Completing the square for an oscillator with a non-polynomial term in four dimensions

(a) A particle in four dimensions has H = −∇² + V with V = 4r² + 10/(1 + r²)² (ħ²/2m = 1). E₀ is its lowest energy with angular momentum ℓ = 3. Bound E₀ from below by factorizing H, and from above by a trial state.
(b) As in (a), with V = 4r² + 16/(1 + r²)².

Bounds are rounded outwards (lower ones down, upper ones up). Gaps, and the percentages by which bounds miss, come from the rounded numbers as printed.

(a) Writing ψ = r³Yf(r), with Y a spherical harmonic, makes f a radial function in 10 dimensions, with ∇²f = f″ + 9f′/r and weight r⁹. Put y = 1/(1 + r²) ∈ (0, 1], so that y′ = −2ry², r² = 1/y − 1 and V = 4/y − 4 + 10y².

For real W(r), integrating ‖f′ + Wf‖² by parts gives H = A†A + U, with A = d/dr + W and U = V + div W − W², where div W = W′ + 9W/r. As A†A ≥ 0, E₀ ≥ inf U, and a number lies under U if the difference can be written with no negative term.

With W = ar, U = (4 − a²)/y + a² + 10a − 4 + 10y², and inf U is largest near a = 1.89. For W = 19r/10,
  div W = 19 and W² = 361/(100y) − 361/100
  U = 39/(100y) + 1861/100 + 10y²
  y(U − 83/4) = 39/100 − 107y/50 + 10y³ = 10y(y − 3/10)² + 6(y − 19/75)² + 37/7500 ≥ 0
so E₀ ≥ 83/4 = 20.75.

Upper bound. The mean energy of any trial state is at least E₀. The state f = y^a has ⟨yⁿ⁺¹⟩/⟨yⁿ⟩ = (2a + n − 5)/(2a + n), and kinetic energy 10a(2a − 5)/(2a + 1). So ⟨H⟩ = 10a(2a − 5)/(2a + 1) + 2(2a − 1)/(a − 3) − 4 + 10(a − 2)(2a − 5)/(a(2a + 1)), which has a minimum near a = 3.98, and a = 4 gives E₀ ≤ 40/3 + 14 − 4 + 5/3 = 25.

A more flexible state does better. Take f = (1 − y)φ with φ = y^(9/2), so that f′/φ = r(11y² − 9y). Averaging over the normalized φ², ⟨yⁿ⁺¹⟩/⟨yⁿ⟩ = (n + 4)/(n + 9), so ⟨1/y⟩ = 8/3, ⟨y⟩ = 4/9, ⟨y²⟩ = 2/9, ⟨y³⟩ = 4/33 and ⟨y⁴⟩ = 7/99. Then
  norm = ⟨1 − 2y + y²⟩ = 1 − 8/9 + 2/9 = 1/3
  kinetic = ⟨81y − 279y² + 319y³ − 121y⁴⟩ = 36 − 62 + 116/3 − 77/9 = 37/9
  potential = ⟨4/y − 12 + 12y + 6y² − 20y³ + 10y⁴⟩ = 32/3 − 12 + 16/3 + 4/3 − 80/33 + 70/99 = 358/99
and E₀ ≤ (37/9 + 358/99)/(1/3) = 255/11 < 23.19.

So 20.75 ≤ E₀ ≤ 23.19, a gap of 16% of the height above the bottom of the well (14.8). Numerically (uncertified) E₀ ≈ 21.042. On the same scale the lower bound misses it by 2.0%, and the upper bounds 25.00 and 23.19 by 27% and 15%. In the numerical state, ⟨A†A⟩ makes up 3% of E₀ − 83/4 and ⟨U − 83/4⟩ the other 97%.

(b) Put y = 1/(1 + r²) ∈ (0, 1], so that y′ = −2ry², r² = 1/y − 1 and V = 4/y − 4 + 16y².

With W = ar, U = (4 − a²)/y + a² + 10a − 4 + 16y², and inf U is largest near a = 1.84. For W = 9r/5,
  div W = 18 and W² = 81/(25y) − 81/25
  U = 19/(25y) + 431/25 + 16y²
  y(U − 106/5) = 19/25 − 99y/25 + 16y³ = (y − 3/10)²(3/2 + 16y) + (81/10)(y − 5/18)² ≥ 0
so E₀ ≥ 106/5 = 21.2.

With W = r(a + by²), U = (4 − a²)/y + a² + 10a − 4 − 2aby + (2ab + 6b + 16)y² + (4b − b²)y³ + b²y⁴, and inf U is largest near a = 1.91 and b = −1.36. For W = r(23/12 − 4y²/3),
  div W = 115/6 − 8y² − 16y³/3 and W² = 529/(144y) − 529/144 − 46y/9 + 46y²/9 + 16y³/9 − 16y⁴/9
  U = 47/(144y) + 2713/144 + 46y/9 + 26y²/9 − 64y³/9 + 16y⁴/9
  y(U − 1547/72) = 47/144 − 127y/48 + 46y²/9 + 26y³/9 − 64y⁴/9 + 16y⁵/9 = (y − 1/4)²[(1 − y)[y(40/9 − 16y/9) + 43/9] + 31/72] + (1/8)(y − 1/12)² ≥ 0
so E₀ ≥ 1547/72 > 21.48.

Upper bound. The state f = y^a has ⟨yⁿ⁺¹⟩/⟨yⁿ⟩ = (2a + n − 5)/(2a + n), and kinetic energy 10a(2a − 5)/(2a + 1). So ⟨H⟩ = 10a(2a − 5)/(2a + 1) + 2(2a − 1)/(a − 3) − 4 + 16(a − 2)(2a − 5)/(a(2a + 1)), which has a minimum near a = 3.95, and a = 4 gives E₀ ≤ 40/3 + 14 − 4 + 8/3 = 26.

A more flexible state does better. Take f = (1 − y)φ with φ = y^(9/2), so that f′/φ = r(11y² − 9y). Averaging over the normalized φ², ⟨yⁿ⁺¹⟩/⟨yⁿ⟩ = (n + 4)/(n + 9), so ⟨1/y⟩ = 8/3, ⟨y⟩ = 4/9, ⟨y²⟩ = 2/9, ⟨y³⟩ = 4/33 and ⟨y⁴⟩ = 7/99. Then
  norm = ⟨1 − 2y + y²⟩ = 1 − 8/9 + 2/9 = 1/3
  kinetic = ⟨81y − 279y² + 319y³ − 121y⁴⟩ = 36 − 62 + 116/3 − 77/9 = 37/9
  potential = ⟨4/y − 12 + 12y + 12y² − 32y³ + 16y⁴⟩ = 32/3 − 12 + 16/3 + 8/3 − 128/33 + 112/99 = 388/99
and E₀ ≤ (37/9 + 388/99)/(1/3) = 265/11 < 24.10.

So 21.48 ≤ E₀ ≤ 24.10, a gap of 19% of the height above the bottom of the well (13.6). Numerically (uncertified) E₀ ≈ 21.622. On the same scale the lower bounds 21.20 and 21.48 miss it by 3.1% and 1.0%, and the upper bounds 26.00 and 24.10 by 32% and 18%. In the numerical state, and for the last W, ⟨A†A⟩ makes up 1% of E₀ − 1547/72 and ⟨U − 1547/72⟩ the other 99%.